Hydrogen in a lens-shaped cavity

Hard paraboloids keep an electron to r + z < 4 and r − z < 12, with H = −½∇² − 1/r, in atomic units. Enclose E, the lowest level with L_z = 2, in the 3D continuum.

Bounds are rounded outwards (lower ones down, upper ones up), as are the least and greatest ratios before they are added. Gaps come from the printed numbers.

The cavity runs from z = −6 to 2, so the free atom gives E ≥ −1/18. The ball of radius 2 about the nucleus fits inside, so a local-energy bound in it gives E ≤ 3.328. The ball of radius 8 contains the cavity, so a local-energy bound in it gives E ≥ 0.04605.

With ξ = r + z, η = r − z and ψ = (x + iy)² f(ξ)g(η), r(H − ε)ψ/ψ = α(ξ) + β(η) − 1, where
  αf = −ξf″ − 3f′ − ½εξf,
  βg = −ηg″ − 3g′ − ½εηg.
For positive f and g that vanish at the wall, min α + min β ≥ 1 proves E ≥ ε, and max α + max β ≤ 1 proves E ≤ ε, since (H − ε)ψ/ψ then has one sign (Barta). Put ξ = 4t in f and η = 12t in g, with derivatives in t from now on. When a quotient's numerator and denominator are expanded in t^j(1 − t)^(n − j), it is a weighted mean of the ratios of their coefficients.

At ε = 0.31:
  αf = −0.25t f″ − 0.75f′ − 0.62t f, and a finite α needs f″(1) = −3f′(1),
  f = (1 − t)(37 − 31t + 5t² + t³) = 37 − 68t + 36t² − 4t³ − t⁴,
  α = (51 − 43.94t + 13.22t² − 3.1t³ − 0.62t⁴)/(37 − 31t + 5t² + t³),
  with ratios 51/37 ≈ 1.3784, 160.06/117 ≈ 1.3680, 187.4/134 ≈ 1.3985, 95.52/66 ≈ 1.4473, 16.56/12 ≈ 1.3800.
  3βg = −0.25t g″ − 0.75g′ − 5.58t g, and a finite β needs g″(1) = −3g′(1),
  g = (1 − t)(3 + 6t + t² − 9t³ + 2t⁴ + t⁵) = 3 + 3t − 5t² − 10t³ + 11t⁴ − t⁵ − t⁶,
  β = (−2.25 − 8.99t + 11.77t² − 26.33t³ + 38.22t⁴ − 11.16t⁵ − 5.58t⁶)/[3(3 + 6t + t² − 9t³ + 2t⁴ + t⁵)],
  with ratios −2.25/9 ≈ −0.2500, −22.49/72 ≈ −0.3124, −66.93/228 ≈ −0.2936, −114.15/345 ≈ −0.3309, −93.8/258 ≈ −0.3636, −25.08/90 ≈ −0.2787, −4.32/12 ≈ −0.3600.
Since 1.368 − 0.364 > 1, E ≥ 0.31.

At ε = 0.37:
  αf = −0.25t f″ − 0.75f′ − 0.74t f,
  f = (1 − t)(19 − 17t + 4t²) = 19 − 36t + 21t² − 4t³,
  α = (27 − 29.06t + 12.58t² − 2.96t³)/(19 − 17t + 4t²),
  with ratios 27/19 ≈ 1.421, 51.94/40 ≈ 1.299, 35.46/27 ≈ 1.313, 7.56/6 ≈ 1.260.
  3βg = −0.25t g″ − 0.75g′ − 6.66t g,
  g = (1 − t)(1 + 3t + 2t² − 5t³ + t⁵) = 1 + 2t − t² − 7t³ + 5t⁴ + t⁵ − t⁶,
  β = (−1.5 − 6.16t + 6.77t² − 16.57t³ + 21.3t⁴ − 6.66t⁶)/[3(1 + 3t + 2t² − 5t³ + t⁵)],
  with ratios −1.5/3 ≈ −0.500, −15.16/27 ≈ −0.561, −46.53/96 ≈ −0.485, −81.09/159 ≈ −0.510, −71.89/126 ≈ −0.571, −19.83/45 ≈ −0.441, −2.82/6 ≈ −0.470.
Since 1.43 − 0.44 < 1, E ≤ 0.37.

Polynomials fitted to flatten α and β do better, and are checked exactly. Numerical solutions guide the fits and each ε. The ranges are taken at ε ≈ E, and gaps are relative to the rise 0.383 above the free level. Degree 2 gave no enclosure.
degree | range of α | range of β | lower | upper | relative gap | seconds
3 | 0.046 | 0.34 | 0.310 | 0.408 | 0.26 | 0.1
4 | 0.021 | 0.20 | 0.302 | 0.379 | 0.20 | 0.2
6 | 8.4e-5 | 0.010 | 0.3261 | 0.3289 | 0.0073 | 0.1
8 | 1.7e-7 | 2.4e-4 | 0.327408 | 0.327470 | 1.6e-4 | 0.1
11 | 1.4e-11 | 2.4e-7 | 0.327438495 | 0.327438557 | 1.6e-7 | 0.2
15 | 3.2e-15 | 1.7e-11 | 0.3274385260642 | 0.3274385260706 | 1.7e-11 | 0.2
α and β approach the separation constants 1.376 and −0.376 (uncertified).

Varying the limit on r + z:
limit on r + z | lower | upper
2.8 | 0.530224 | 0.530225
3.6 | 0.380812 | 0.380813
4 | 0.327438 | 0.327439
5.6 | 0.188962 | 0.188963